The mixture A₆B₃ in a two-dimensional trap, with Gaussian forces

Six bosons A of mass 2 and three bosons B of mass 3 move in ℝ², each with p²/2m + ½mx² (ħ = ω = 1). A pair at distance r has V = 0.5 exp(−r²) for AA, V = exp(−r²) for AB and V = −exp(−r²) for BB. E is the ground-state energy.

Bounds, including those on the pairs' levels, are rounded outwards (lower ones down, upper ones up). The gap and percentages come from the printed numbers.

The total mass is 12 + 9 = 21. Post's identity makes H − 1 a sum of pair terms ½wp² + ½kr² + V, with k = mm′/21 and w = (m + m′)²/(21mm′). Bazley's projection certifies their levels.
pair | number | k | w | √(wk) | first order | level ≥
AA | 15 | 4/21 | 4/21 | 0.1905 | 0.1905 + 0.2500 | 0.3887
AB | 18 | 2/7 | 25/126 | 0.2381 | 0.2381 + 0.5455 | 0.6169
BB | 3 | 3/7 | 4/21 | 0.2857 | 0.2857 − 0.6000 | −0.3952
So E ≥ 1 + 15 × 0.3887 + 18 × 0.6169 − 3 × 0.3952 = 16.7491.

The internal kinetic energy of A₆ and B₃ can be reshared, since any normalized mix of pᵢ − P/N, pⱼ − P′/N′ and two species' relative momentum is conjugate to r, with P and P′ their total momenta. A share s from N bosons of total mass M gives like pairs w = 4s/M, and n unlike pairs √w = Σ√(s(N − 1)²/Mn) + √((M + M′)²/21MM′n). A gives 0.54 (was 4/7) to AA and 0.46 (was 3/7) to AB; B gives 0.18 (was 4/7) to AB and 0.82 (was 3/7) to BB (0.32 s to optimize).
pair | w, rounded down | √(wk) | first order | level ≥
AA | 0.54 × 1/3 ≥ 0.18000 | 0.1852 | 0.1852 + 0.2535 | 0.3853
AB | [√(0.46 × 25/216) + √(0.18 × 2/81) + √(7/648)]² ≥ 0.16107 | 0.2145 | 0.2145 + 0.5712 | 0.6008
BB | 0.82 × 4/9 ≥ 0.36444 | 0.3952 | 0.3952 − 0.5203 | −0.1992
Now E ≥ 1 + 15 × 0.3853 + 18 × 0.6008 − 3 × 0.1992 = 16.9963.

From above take exp(−½Σar²), with a = 0.13 for AA, 0.076 for AB and 0.97 for BB. A pair has ⟨r²⟩ = R and ⟨exp(−r²)⟩ = (1 + R)^(−1), where R is its resistance in a network of conductances a. Modes within A have stiffness 6 × 0.13 + 3 × 0.076 = 1.008 and within B have stiffness 6 × 0.076 + 3 × 0.97 = 3.366. Energies are rounded up.
pair | R | (1/2)a(1/m + 1/m′) | (1/2)kR | ⟨V⟩ | all such pairs
AA | 2/1.008 ≈ 1.984 | 0.0650 | 0.1890 | 0.1676 | 6.3240
AB | (5/6)/1.008 + (2/3)/3.366 + 1/1.368 ≈ 1.756 | 0.0317 | 0.2509 | 0.3629 | 11.6190
BB | 2/3.366 ≈ 0.5942 | 0.3234 | 0.1274 | −0.6272 | −0.5292
With the centre of mass, E ≤ 18.4138.

So 16.9963 ≤ E ≤ 18.4138. The gap 1.4175 is 13% of the trial state's Σ|⟨V⟩| = 10.9, and resharing closed 15% of Post's. Gaussians of the unrounded widths overshoot the reshared levels by totals of 0.2499 for AA, 1.0597 for AB and 0.0182 for BB, leaving 0.0897 for the trial state's extra kinetic energy and rounding. Repulsion wins, as E is above the free 9.

Changing only AB gives:
V for AB | A's share to AB | Post | reshared | upper
−exp(−r²) | 0.87 | −1.761 | −0.820 | 0.098
0.5 exp(−r²) | 0.4 | 14.101 | 14.374 | 14.788
2 exp(−r²) | 0.62 | 19.456 | 19.664 | 23.958